Slowest relaxation of exchange of quanta between equally spaced levels

N particles react by
A + C ⇌ 2B, k = 3 forward, 1 back
A + D ⇌ B + C, k = 9 forward, 1 back
A + E ⇌ B + D, k = 3 forward, 1 back
A + E ⇌ 2C, k = 9 forward, 1 back
B + D ⇌ 2C, k = 3 forward, 1 back
B + E ⇌ C + D, k = 1 forward, 1 back
C + E ⇌ 2D, k = 1 forward, 3 back
at rates k·nn′/N, or k·n(n − 1)/N for like reactants. Bound the master equation's least nonzero decay rate Δ, over all compositions, as N → ∞.

All bounds are rounded outwards (lower ones down, upper ones up). The percentage width comes from the printed bounds.

Write dp/dt = −Hp/N. Detailed balance holds at A:B:C:D:E = 1:3:3:1:1, so H is similar to a sum of positive terms hᵢⱼ, one for each pair of particles. It conserves n(B) + 2n(C) + 3n(D) + 4n(E). Two particles: H = [[3,−2], [−3,2]] on AC,BB; H = [[9,−1], [−9,1]] on AD,BC; H = [[12,−1,−2], [−3,4,−2], [−9,−3,4]] on AE,BD,CC; H = [[1,−1], [−1,1]] on BE,CD; H = [[1,−6], [−1,6]] on CE,DD; and H = 0 on any other pair. So a pair term has norm at most 13.873.

Upper bounds. The fractions obey a′ = −3ac − 9ad − 12ae + b² + bc + bd + c², b′ = 6ac + 9ad + 3ae − 2b² − bc − 4bd − be + c² + cd, c′ = −3ac + 9ad + 18ae + b² − bc + 6bd + be − 4c² − cd − ce + 3d², d′ = −9ad + 3ae + bc − 4bd + be + c² − cd + 2ce − 6d², e′ = −12ae + bd − be + c² + cd − ce + 3d². Near an equilibrium, linear observables are eigenfunctions up to an error of order 1/√N, so each nonzero eigenvalue x of the linearized dynamics is at least Δ. Among the species present, its matrix is minus the Jacobian. For absent species it is instead minus the rate matrix of one such particle in that background, which counts as lost when a reaction leaves two of them. A search for equilibria with low x gave these examples. By composition A:B:C:D:E,
1:0:0:0:0 has [[0,0,0,0,0], [0,0,0,0,0], [0,0,3,0,0], [0,0,0,9,0], [0,0,0,0,12]], x²(x − 3)(x − 9)(x − 12) = 0, so Δ ≤ 3.
0:0:0:0:1 has [[12,0,0,0,0], [0,1,0,0,0], [0,0,1,0,0], [0,0,0,0,0], [0,0,0,0,0]], x²(x − 1)²(x − 12) = 0, so Δ ≤ 1.
1:18:108:216:1296 has [[17820,−360,−231,−9,12], [−6480,2340,−420,−45,15], [−24948,−2520,2397,−1305,72], [−1944,−540,−2610,2781,−237], [15552,1080,864,−1422,138]]/1639, so Δ ≤ 1.576.
1:3:3:1:1 has [[30,−10,−6,6,12], [−30,20,−10,0,0], [−18,−10,32,−30,−18], [6,0,−10,36,−12], [12,0,−6,−12,18]]/9, x²(243x³ − 3672x² + 18108x − 29120) = 0, so Δ ≤ 3.800.
1:6:12:8:16 has [[300,−32,−27,3,12], [−192,84,−32,3,3], [−324,−64,129,−81,−12], [24,4,−54,141,−33], [192,8,−16,−66,30]]/43, x²(79507x³ − 1264716x² + 6045499x − 8706960) = 0, so Δ ≤ 2.742.

Lower bounds. H² sums products of pair terms that coincide (≥ 0), share one particle (T) or are disjoint (R ≥ 0). If T + tR ≥ κH for n particles and some fixed t, averaging over the n-subsets of N particles gives T + tR(n − 3)/(N − 3) ≥ κH(N − 2)/(n − 2). For large N the left side is at most H², so Δ ≥ κ/(n − 2). For n = 3, κ is the least generalized eigenvalue away from the zero mode. On the classes of connected states on which H acts:
AAC,ABB: H = [[6,−2], [−6,2]], T = [[18,−6], [−18,6]], κ = 3
AAD,ABC,BBB: H = [[18,−1,0], [−18,4,−6], [0,−3,6]], T = [[162,−12,6], [−216,27,−30], [54,−15,24]], κ² − 13κ + 33 = 0, κ = (13 − √37)/2
AAE,ABD,ACC,BBC: H = [[24,−1,−2,0], [−6,13,−2,−2], [−18,−3,10,−2], [0,−9,−6,4]], T = [[288,−21,−36,6], [−126,84,−12,−10], [−324,−18,84,−12], [162,−45,−36,16]], 22κ³ − 502κ² + 3219κ − 5598 = 0, κ = 2.841
ABE,ACD,BBD,BCC: H = [[13,−1,−2,−2], [−1,13,−2,−2], [−3,−3,10,−2], [−9,−9,−6,6]], T = [[27,0,−12,−2], [0,87,−22,−12], [−18,−33,64,−10], [−9,−54,−30,24]], 28κ³ − 408κ² + 1768κ − 2073 = 0, κ = 1.890
ACE,ADD,BBE,BCD,CCC: H = [[16,−6,−2,−1,−6], [−1,24,0,−1,0], [−3,0,4,−1,0], [−3,−18,−2,6,−6], [−9,0,0,−3,12]], T = [[138,−180,−28,14,−72], [−30,378,4,−19,12], [−42,36,10,−5,24], [42,−342,−10,40,−60], [−108,108,24,−30,96]], 52κ⁴ − 1582κ³ + 14139κ² − 37684κ + 10824 = 0, κ = 0.3256
ADE,BCE,BDD,CCD: H = [[21,−1,−2,−2], [−9,3,−6,−2], [−3,−1,14,−2], [−9,−1,−6,6]], T = [[219,−10,−32,−18], [−90,7,−30,16], [−48,−5,128,−22], [−81,8,−66,24]], 32κ³ − 630κ² + 3114κ − 479 = 0, κ = 0.1589
AEE,BDE,CCE,CDD: H = [[24,−1,−2,0], [−6,5,−2,−2], [−18,−3,6,−6], [0,−1,−2,8]], T = [[288,−13,−28,14], [−78,12,4,−10], [−252,6,36,−36], [42,−5,−12,32]], 8κ³ − 142κ² + 583κ − 626 = 0, κ = 1.736
BEE,CDE,DDD: H = [[2,−1,0], [−2,2,−18], [0,−1,18]], T = [[2,−2,18], [−4,15,−234], [2,−13,216]], κ² − 13κ + 11 = 0, κ = (13 − 5√5)/2
CEE,DDE: H = [[2,−6], [−2,6]], T = [[2,−6], [−2,6]], κ = 1
So Δ ≥ 0.158.
For n = 4, t = 1, κ is the least generalized eigenvalue away from the zero mode. On the worst classes of connected states on which H acts:
ADEE,BCEE,BDDE,CCDE,CDDD: H = [[33,−1,−2,−2,0], [−9,5,−6,−2,0], [−6,−2,15,−2,−3], [−18,−2,−6,8,−18], [0,0,−1,−2,21]], T + R = [[726,−20,−58,−46,42], [−180,22,−48,8,54], [−174,−16,170,−14,−66], [−414,8,−42,94,−378], [42,6,−22,−42,348]], 116κ⁴ − 6002κ³ + 103271κ² − 649608κ + 966288 = 0, κ = 2.115
BEEE,CDEE,DDDE: H = [[3,−1,0], [−3,3,−18], [0,−2,18]], T + R = [[6,−4,18], [−12,32,−252], [6,−28,234]], κ² − 15κ + 24 = 0, κ = (15 − √129)/2
CEEE,DDEE: H = [[3,−6], [−3,6]], T + R = [[6,−12], [−6,12]], κ = 2
So Δ ≥ 0.910.

Lower bounds on Δ as n grows. Knabe's version uses only the n-particle gap ε and the pair term's norm, and the other columns are κ/(n − 2):
n | largest matrix | gap ε of H ≥ | Knabe (ε − 13.873)/(n − 2) | t = 0 | t = 1 | t = 100 | seconds
3 | 5 | 2.937 | none | 0.158 | 0.158 | 0.158 | 0.08
4 | 8 | 3.875 | none | 0.910 | 0.910 | 0.910 | 0.1
5 | 12 | 4.814 | none | 0.911 | 0.911 | 0.911 | 0.1
7 | 24 | 6.693 | none | 0.912 | 0.912 | 0.912 | 0.2
10 | 55 | 9.514 | none | 0.914 | 0.914 | 0.914 | 0.5
15 | 150 | 14.22 | 0.0266 | 0.917 | 0.917 | 0.917 | 2

So 0.917 ≤ Δ ≤ 1, a width of 8.3% of the upper bound. A worst state (uncertified) at n = 15, t = 100 has mean composition ≈0:6:≈0:2:92%, against 0:0:0:0:100% for the best equilibrium above.